Two-electron density-matrix bounds for PO₂, (11e, 9o)

The model geometry is C2v, with these bond lengths in Å: each P–O 1.48. Angle: O1–P–O2 134°. H is the Coulomb Hamiltonian of 11 electrons in the 9 natural orbitals of a ²A₁ CASSCF/cc-pVTZ solution, with 10 inner orbitals (5 a₁, 2 b₁, 3 b₂) kept full. This finite model is defined by its integrals in double precision, and its lower bounds say nothing about the continuum.

Orbitals (C2v labels; main atomic weights):
1 (a₁): σ(P–O); O 2p 58%, P 3s 36%
2 (a₁): in-plane π(P–O); O 2p 61%, P 3p 29%
3 (b₂): σ(P–O); O 2p 85%, P 3p 12%
4 (b₂): nonbonding; O 2p 90%
5 (a₂): nonbonding π; O 2p 97%
6 (a₁): σ*(P–O); O 2p 45%, P 3s 29%
7 (b₁): π*(P–O); P 3p 61%, O 2p 33%
8 (a₁): σ*(P–O); P 3p 41%, O 2p 26%, non-valence 12%
9 (b₂): σ*(P–O); P 3p 48%, O 2p 15%, non-valence 28%

The determinant Φ with occupations |222221000⟩ and unpaired spins up lies at −490.5005 hartree. E is H's lowest doublet eigenvalue, in millihartree (mEh) from there, and −E will be called the correlation energy. How closely does each positivity condition bound E, and what does it forbid?

Energy bounds are rounded outwards (lower ones down, upper ones up). The gaps and percentages that follow come from the printed numbers, and are rounded down where marked ≥.

⟨H⟩ is linear in the one- and two-electron density matrices (the moments), so its minimum under conditions that every state obeys is a lower bound, here certified in interval arithmetic. The minimizing moments are called the optimum. With annihilators a, occupations n = a†a and their total N, ⟨B†B⟩ ≥ 0 for any linear combination B of monomials aa (D), a†a† (Q) or a†a (G). For aaa (T1) or a†aa (T2), the three-electron terms cancel in ⟨B†B + BB†⟩ ≥ 0. With S_z = S = 1/2, the sum rules are ⟨X(N↑ − 6)⟩ = ⟨X(N↓ − 5)⟩ = ⟨XS₊⟩ = 0 for X = 1 or a†a. They fix 15 ↑↑, 30 ↑↓ and 10 ↓↓ electron pairs, and 3, 12 and 6 hole pairs. The 1,359 distinct moments fill blocks of these sizes.
operators | A₁ | A₂ | B₁ | B₂
D, Q, ΔS_z = 0 | 27 | 14 | 14 | 26
D, Q, ΔS_z = ±1 | 9 | 7 | 7 | 13
G, ΔS_z = 0 | 54 | 28 | 28 | 52
G, ΔS_z = ±1 | 27 | 14 | 14 | 26
T1, ΔS_z = ±1/2 | 89 | 71 | 71 | 93
T1, ΔS_z = ±3/2 | 19 | 21 | 21 | 23
T2, ΔS_z = ±1/2 | 303 | 222 | 222 | 306
T2, ΔS_z = ±3/2 | 89 | 71 | 71 | 93

H couples Φ by V = 111 mEh to a function with occupations |222112100⟩ that lies Δ = 780 above it, so those two alone reach about Δ/2 − √(V² + Δ²/4) = −15. Full CI (1,540 ²A₁ functions) gives a state Ψ with the leading weights |222221000⟩ 0.931, |222112100⟩ 0.0079, |222201200⟩ 0.0076, |221211110⟩ 0.0071, |221122010⟩ 0.0043, |222111110⟩ 0.0035 and occupations 1.990, 1.985, 1.972, 1.965, 1.955, 1.019, 0.046, 0.043, 0.026. Ψ proves E ≤ −115.746 and is numerically exact, so a lower bound's gap to that is its own slack. Among cheaper upper bounds, CISD (112 functions) gives −105.3, CISDT (456 functions) gives −111.7 and CISDTQ (1,017 functions) gives −115.32, with excitations counted by orbital occupations.

In the ladder, Pauli caps each spin orbital at one electron. An eigenvalue is the least value of a condition's mean square over B with coefficients of norm 1, and the last column has those below −10⁻⁵ of the next two conditions, at each optimum.
conditions | E ≥ | gap | gap over −E | seconds | eigenvalues
D | −12818 | 12702.254 | 10974% | 0.9 | Q −4.5, G −25
D+Pauli | −9277 | 9161.254 | 7915% | 0.8 | Q −1.0, G −8.8
DQ | −912 | 796.254 | 688% | 0.8 | G −1.6, T1 −0.36
DG | −146.4 | 30.654 | 26% | 1 | Q −0.043, T1 −0.036
DQG | −132.04 | 16.294 | 14% | 1.2 | T1 −0.0069, T2 −0.012
DQG+T1 | −125.52 | 9.774 | 8.4% | 2.3 | T2 −0.0066
DQG+T2 | −116.396 | 0.650 | 0.56% | 18 | T1 −0.00002
DQG+T1+T2 | −116.396 | 0.650 | 0.56% | 21 | –

D alone lets orbital 3 [σ(P–O)] hold 4.66 electrons, and Pauli closes 28% of the D gap.

The D+Pauli optimum violates Q, for example on orbitals 3 [σ(P–O)] and 5 [nonbonding π]. For B = a†₃↑a†₅↑, B†B = (1−n₃↑)(1−n₅↑) = 1 − n₃↑ − n₅↑ + n₃↑n₅↑ has the mean 0.002 in Ψ, but −0.982 in that optimum. In all, Q closes 91% of the D+Pauli gap. Imposing this inequality alone gives E ≥ −9244, or 0.4% of the gain from Q. All of Q on these 2 orbitals gives E ≥ −9202, or 0.9% of that gain.

The DQ optimum violates G, for example on orbital 7 [π*(P–O)]. For B = a†₇↑a₇↓, B†B = (1−n₇↑)n₇↓ = n₇↓ − n₇↑n₇↓ has the mean 0.012 in Ψ, but −0.135 in that optimum. In all, G closes 98% of the DQ gap. Imposing this inequality alone gives E ≥ −909, or 0.4% of the gain from G.

The DG optimum violates Q, for example on orbitals 5 [nonbonding π] and 7 [π*(P–O)]. Take B₁ = a†₇↑a†₇↓ and B₂ = a†₅↑a†₅↓.
rounded mean of | Ψ | DG
B₁†B₁ = (1−n₇↑)(1−n₇↓) = 1 − n₇↑ − n₇↓ + n₇↑n₇↓ | 0.964 | 0.956
B₂†B₂ = (1−n₅↑)(1−n₅↓) = 1 − n₅↑ − n₅↓ + n₅↑n₅↓ | 0.009 | 0.003
B₁†B₂ = a₇↓a₇↑a†₅↑a†₅↓ = a†₅↑a†₅↓a₇↓a₇↑ | −0.089 | −0.100
In the last column the cross term's size exceeds the Cauchy–Schwarz limit √(0.956×0.003) = 0.054. For B = B₁ + 7B₂, ⟨B†B⟩ = 0.956 + 49×0.003 − 14×0.100 = −0.297, against 0.159 in Ψ. In all, Q closes 47% of the DG gap. Imposing this 2×2 block alone gives E ≥ −146.1, or 2.1% of the gain from Q. All of Q on these 2 orbitals gives E ≥ −145.8, or 4.2% of that gain.

The DQG optimum violates T1, for example on orbitals 3 [σ(P–O)], 4 [nonbonding] and 6, 9 [σ*(P–O)]. Take B₁ = a₉↓a₆↓a₃↓ and B₂ = a₉↓a₆↓a₄↓ (braces are anticommutators).
rounded mean of | Ψ | DQG
{B₁†, B₁} = n₃↓n₆↓n₉↓ + (1−n₃↓)(1−n₆↓)(1−n₉↓) = 1 − n₃↓ − n₆↓ − n₉↓ + n₃↓n₆↓ + n₃↓n₉↓ + n₆↓n₉↓ | 0.0080 | 0.0061
{B₂†, B₂} = n₄↓n₆↓n₉↓ + (1−n₄↓)(1−n₆↓)(1−n₉↓) | 0.0036 | 0.0007
{B₁†, B₂} = [n₆↓n₉↓ − (1−n₆↓)(1−n₉↓)]a†₃↓a₄↓ = −(1 − n₆↓ − n₉↓)a†₃↓a₄↓ | 0.0052 | 0.0064
In the last column the cross term's size exceeds the Cauchy–Schwarz limit √(0.0061×0.0007) = 0.0021. For B = B₁ − B₂, ⟨B†B + BB†⟩ = 0.0061 + 0.0007 − 2×0.0064 = −0.0060, against 0.0012 in Ψ. In all, T1 closes 40% of the DQG gap. Imposing this 2×2 block alone gives E ≥ −131.88, or 2.5% of the gain from T1. All of T1 on these 4 orbitals gives E ≥ −131.88, or 2.5% of that gain.

The DQG optimum violates T2, for example on orbitals 5 [nonbonding π], 7 [π*(P–O)] and 9 [σ*(P–O)]. For B = a†₉↓a₇↓a₅↓, {B†, B} = n₅↓n₇↓(1−n₉↓) + (1−n₅↓)(1−n₇↓)n₉↓ = n₉↓ + n₅↓n₇↓ − n₅↓n₉↓ − n₇↓n₉↓ has the mean 0.001 in Ψ, but −0.003 in that optimum. In all, T2 closes 96% of the DQG gap. Imposing this inequality alone gives E ≥ −131.82, or 1.4% of the gain from T2. All of T2 on these 3 orbitals gives E ≥ −131.64, or 2.6% of that gain.

The DQG+T1 optimum violates T2, for example on orbitals 5 [nonbonding π] and 7 [π*(P–O)]. For B = a†₇↑a₇↓a₅↓, {B†, B} = n₅↓(1−n₇↑)n₇↓ + (1−n₅↓)n₇↑(1−n₇↓) = n₇↑ − n₅↓n₇↑ + n₅↓n₇↓ − n₇↑n₇↓ has the mean 0.0006 in Ψ, but −0.0006 in that optimum. In all, T2 closes 93% of the DQG+T1 gap. Imposing this inequality alone gains next to nothing. All of T2 on these 2 orbitals gains next to nothing.

The optima's moments, here and above, are uncertified. In this selection, n with no arrow counts both spins, and S is an orbital's spin.
rounded mean of | Ψ | DQG+T1+T2 | DQG+T1 | DQG | DQ
n₁ | 1.990 | 1.989 | 1.986 | 1.983 | 1.837
n₂ | 1.985 | 1.984 | 1.977 | 1.974 | 1.679
n₃ | 1.972 | 1.971 | 1.966 | 1.966 | 1.560
n₄ | 1.965 | 1.964 | 1.956 | 1.954 | 1.454
n₅ | 1.955 | 1.955 | 1.950 | 1.946 | 1.573
n₆ | 1.019 | 1.020 | 1.028 | 1.033 | 1.405
n₇ | 0.046 | 0.047 | 0.062 | 0.069 | 0.499
n₈ | 0.043 | 0.044 | 0.046 | 0.046 | 0.611
n₉ | 0.026 | 0.026 | 0.028 | 0.030 | 0.382
a†₇↑a†₇↓a₅↓a₅↑ | −0.089 | −0.090 | −0.102 | −0.094 | −0.463
a†₈↑a†₈↓a₃↓a₃↑ | −0.041 | −0.042 | −0.051 | −0.043 | −0.148
a†₈↑a†₈↓a₁↓a₁↑ | −0.035 | −0.036 | −0.048 | −0.059 | −0.023
S₅·S₇ | −0.019 | −0.019 | −0.018 | −0.019 | 0.024
S₃·S₈ | −0.011 | −0.011 | −0.010 | −0.010 | 0.014

So −116.396 ≤ E ≤ −115.746. CISD provably holds at least 105.3/132.04 ≥ 79.7% of the correlation energy by DQG, and 105.3/116.396 ≥ 90.4% by DQG+T1+T2.